# A lower bound from local energies: 4 electrons in 4 orbitals of malononitrile with its C3–H6 and C3–H7 bonds stretched to 2.30 Å

Malononitrile (C₃H₂N₂, SMILES N#CCC#N, with its heavy atoms numbered from the left), with its C3–H6 and C3–H7 bonds stretched from 1.10 to 2.30 Å. We keep 4 electrons in 4 atom-centred combinations of RHF/6-31G orbitals, and freeze the other 30. They are 1 = sp(C3), 2 = s(H6), 3 = s(H7), 4 = p(C3). Only the Coulomb integrals (pp|qq) and the larger exchange integrals (pq|pq) are kept, and the mean field of the others is included in h. Off-diagonal elements of h that are smaller than 30 millihartree are dropped.

H = Σ h_pq E_pq + ½ Σ (pq|rs) (E_pq E_rs − δ_qr E_ps), where E_pq = a†_p↑ a_q↑ + a†_p↓ a_q↓. It is defined by these rounded integrals, in units of 10 millihartree, with h_pq = h_qp and (pq|rs) = (qp|rs) = (rs|pq). Any others are zero.
h11 = −173, h22 = −116, h33 = −116, h44 = −151, h12 = −8, h13 = −8, h24 = 7, h34 = −7
(11|11) = 67, (11|22) = 26, (11|33) = 26, (11|44) = 53, (22|22) = 61, (22|33) = 14, (22|44) = 24, (33|33) = 61, (33|44) = 24, (44|44) = 57
(14|14) = 7

Proved bounds are rounded outwards, and the gaps between them come from the printed numbers. Means, estimates and other approximate numbers below are rounded one at a time, so a list of them can miss its exact total in the last digit, and one that shows as zero may just be small. The bounds and gains that are used to compare choices come from unrounded coefficients, so a proof with rounded ones can differ from them. Choices that are combined are tuned again together, so their gains do not simply add.

The aim is to bound the lowest energy E with two up and two down electrons from below, using only a guess at the sizes of the ground state's amplitudes.

## A trial state

For an upper bound use a Gutzwiller state ψ. Start from the determinant with these molecular orbitals, given as unnormalized combinations of orbitals 1 to 4:
two electrons in each of (20, 17, 17, 0) and (0, 5, −5, −4)
Expand it in occupations of the original orbitals, and multiply each term by g_p for every doubly occupied p, with g = (0.8, 0.25, 0.25, 0.75).
Let z1 be the number of electrons in orbital 1 minus one, m1 its up electrons minus its down electrons, and so on. Summing exactly over the determinants of ψ gives, after rounding,
⟨z⟩ ≈ (0.23, −0.07, −0.07, −0.10)
⟨z²⟩ ≈ (0.35, 0.19, 0.19, 0.29)
The off-diagonal elements of h contribute −32.1129 to its energy and the rest of H −382.7271, both rounded up, so E ≤ −414.84.

## One square for each pair of determinants

Choose any positive number u_I for each determinant I. If H connects I and J by the element t, take the vector v = u_J |I⟩ ± u_I |J⟩, with the sign of t. The nonnegative operator |t| v v†/(u_I u_J) has that same element, and has |t| u_J/u_I and |t| u_I/u_J on its diagonal. Subtracting one of these for every such pair leaves a diagonal operator, with the values
e_I = H_II − Σ_J |H_IJ| u_J/u_I, summed over J ≠ I.
So E is at least the lowest of these local energies, which is Barta's inequality. The off-diagonal elements of H are the h_pq, for an electron that moves between p and q, and the exchange integrals (pq|pq), for two opposite spins that change places or a pair that moves. Measure the local energies from −396, the lowest H_II, and write a determinant by what each orbital holds.

Taking every u = 1 gives Gershgorin's bound.

The lowest local energies are those of these determinants, and of any with the same sum:
|↑↓↓↑⟩: 0 − 4·8 − 4·7 = −60
|2↑↓0⟩: 3 − 3·7 − 2·8 = −34
|↑↑↓↓⟩: 7 − 3·7 − 2·8 = −30
So E ≥ −396 − 60 = −456. The mean local energy, weighted by u², is about −4.78.
That mean is the energy of u itself when the signs are ignored, so no choice of u can give a bound above it.

## Improving the guess

Raising u for a determinant raises its own local energy and lowers its neighbours'. So u should grow where the local energy is lowest. Take u to be a product of factors g^f, like a Jastrow factor, where each f is a simple function of the occupations. These are the families to try:
- each orbital's charge: z1, z2, z3, z4
- Gutzwiller factors: z1², z2², z3², z4²
- spins across the strong hops: m1 m2, m1 m3, m2 m4, m3 m4
- charges across the strong hops: z1 z2, z1 z3, z2 z4, z3 z4
- both ends of a strong hop charged: z1² z2², z1² z3², z2² z4², z3² z4²
- other pairs of charges: z1 z4, z2 z3
- other coupled spins: m1 m4
A family is promising if it accounts for much of the variation in the local energy. So each round shows the share of its variance, weighted by u², that a least-squares fit gains from the family. But the bound depends only on the lowest local energies, so a family helps only if it tells those determinants from their neighbours. The last column is the lowest local energy with that family added, when all the g are tuned to make it highest (computed, not proved). We take the best by that column, for up to four rounds. After each choice we tune the g with a preference for values near 1, round them, and then adjust them in steps of 0.01 to raise the bound. That preference, as well as the rounding, can leave the bound below the value in the table.

## Round 1

| family | share of the variance | lowest local energy |
| --- | --- | --- |
| each orbital's charge | 20% | −60.0 |
| Gutzwiller factors | 74% | −34.5 |
| spins across the strong hops | 28% | −38.7 |
| charges across the strong hops | 11% | −47.9 |
| both ends of a strong hop charged | 39% | −47.9 |
| other pairs of charges | 16% | −60.0 |
| other coupled spins | 5% | −42.4 |

Take Gutzwiller factors. Tuning, rounding and adjusting the g gives
u = 0.76^(z1²) · 0.76^(z2²) · 0.76^(z3²) · 0.75^(z4²)

The lowest local energies are those of these determinants, and of any with the same sum, where the ratios are shown rounded:
|↑↓↓↑⟩: 0 − 32·0.5776 − 28·0.5700 ≈ −34.44
|2↑↓0⟩: 3 − 23·1.0000 − 14·1.0133 ≈ −34.19
|2002⟩: 70 − 32·1.7313 − 28·1.7544 ≈ −34.52
So E ≥ −396 − 34.53 = −430.53. The mean local energy, weighted by u², is about −13.41.

## Round 2

| family | share of the variance | lowest local energy |
| --- | --- | --- |
| each orbital's charge | 32% | −30.7 |
| spins across the strong hops | 13% | −26.4 |
| charges across the strong hops | 4% | −29.8 |
| both ends of a strong hop charged | 4% | −27.1 |
| other pairs of charges | 4% | −29.8 |
| other coupled spins | 13% | −26.4 |

Take spins across the strong hops. Tuning, rounding and adjusting the g gives
u = 1.09^(z1²) · 0.68^(z2²) · 0.68^(z3²) · 1.09^(z4²) · 0.84^(m1 m2) · 0.84^(m1 m3) · 0.84^(m2 m4) · 0.84^(m3 m4)

The lowest local energies are those of these determinants, and of any with the same sum, where the ratios are shown rounded:
|↑↓↓↑⟩: 0 − 60·0.4393 ≈ −26.36
|↑↑↓↓⟩: 7 − 30·0.8824 − 7·1.0000 ≈ −26.47
|2002⟩: 70 − 60·1.6061 ≈ −26.37
So E ≥ −396 − 26.48 = −422.48. The mean local energy, weighted by u², is about −15.47.

## Round 3

| family | share of the variance | lowest local energy |
| --- | --- | --- |
| each orbital's charge | 54% | −23.2 |
| charges across the strong hops | 0% | −24.1 |
| both ends of a strong hop charged | 0% | −24.2 |
| other pairs of charges | 0% | −24.1 |
| other coupled spins | 0% | −26.4 |

Take each orbital's charge. Tuning, rounding and adjusting the g gives
u = 1.07^(z1²) · 0.6^(z2²) · 0.6^(z3²) · 1.08^(z4²) · 0.84^(m1 m2) · 0.84^(m1 m3) · 0.84^(m2 m4) · 0.84^(m3 m4) · 1.11^(z1) · 0.92^(z2) · 0.92^(z3) · 1.08^(z4)

The lowest local energies are those of these determinants, and of any with the same sum, where the ratios are shown rounded:
|↑↓↓↑⟩: 0 − 16·0.459 − 14·0.451 − 16·0.315 − 14·0.327 ≈ −23.28
|2↑↓0⟩: 3 − 14·0.7764 − 16·0.5533 − 7·0.9467 ≈ −23.35
|↑↑↓↓⟩: 7 − 8·0.922 − 7·1.000 − 7·0.906 − 8·0.633 − 7·0.657 ≈ −23.38
So E ≥ −396 − 23.39 = −419.39. The mean local energy, weighted by u², is about −17.38.

## Round 4

| family | share of the variance | lowest local energy |
| --- | --- | --- |
| charges across the strong hops | 3% | −20.8 |
| both ends of a strong hop charged | 0% | −19.9 |
| other pairs of charges | 3% | −20.8 |
| other coupled spins | 0% | −23.2 |

Take both ends of a strong hop charged. Tuning, rounding and adjusting the g gives
u = 0.88^(z1²) · 0.55^(z2²) · 0.55^(z3²) · 0.88^(z4²) · 0.84^(m1 m2) · 0.84^(m1 m3) · 0.84^(m2 m4) · 0.84^(m3 m4) · 1.35^(z1) · 0.92^(z2) · 0.92^(z3) · 0.87^(z4) · 1.12^(z1² z2²) · 1.12^(z1² z3²) · 1.12^(z2² z4²) · 1.12^(z3² z4²)

The lowest local energies are those of these determinants, and of any with the same sum, where the ratios are shown rounded:
|↑↓↓↑⟩: 0 − 16·0.471 − 14·0.340 − 14·0.304 − 16·0.219 ≈ −20.06
|2↑↓0⟩: 3 − 14·0.788 − 16·0.568 − 7·0.415 ≈ −20.03
|↑↑↓↓⟩: 7 − 8·0.9470 − 7·1.0000 − 7·0.6824 − 7·0.6103 − 8·0.4398 ≈ −20.14
So E ≥ −396 − 20.15 = −416.15. The mean local energy, weighted by u², is about −18.89.

## Where the slack is

The bound is about 1.31 below the upper bound. In ψ the squares account for 0.60 of that, and local energies above the lowest for 0.71. A perfect u would make all the local energies equal, and give about −415.17 (computed, not proved), which is the lowest energy if every off-diagonal element of H is made negative. The rest of the way to E is the price of ignoring the signs, which can't all be favourable around every loop of moves.

## Result

So −416.15 ≤ E ≤ −414.84 is proved for this Hamiltonian. The window is 1.31 wide (about 13 millihartree). Diagonalizing in floating point gives E ≈ −414.88, which isn't part of the proof.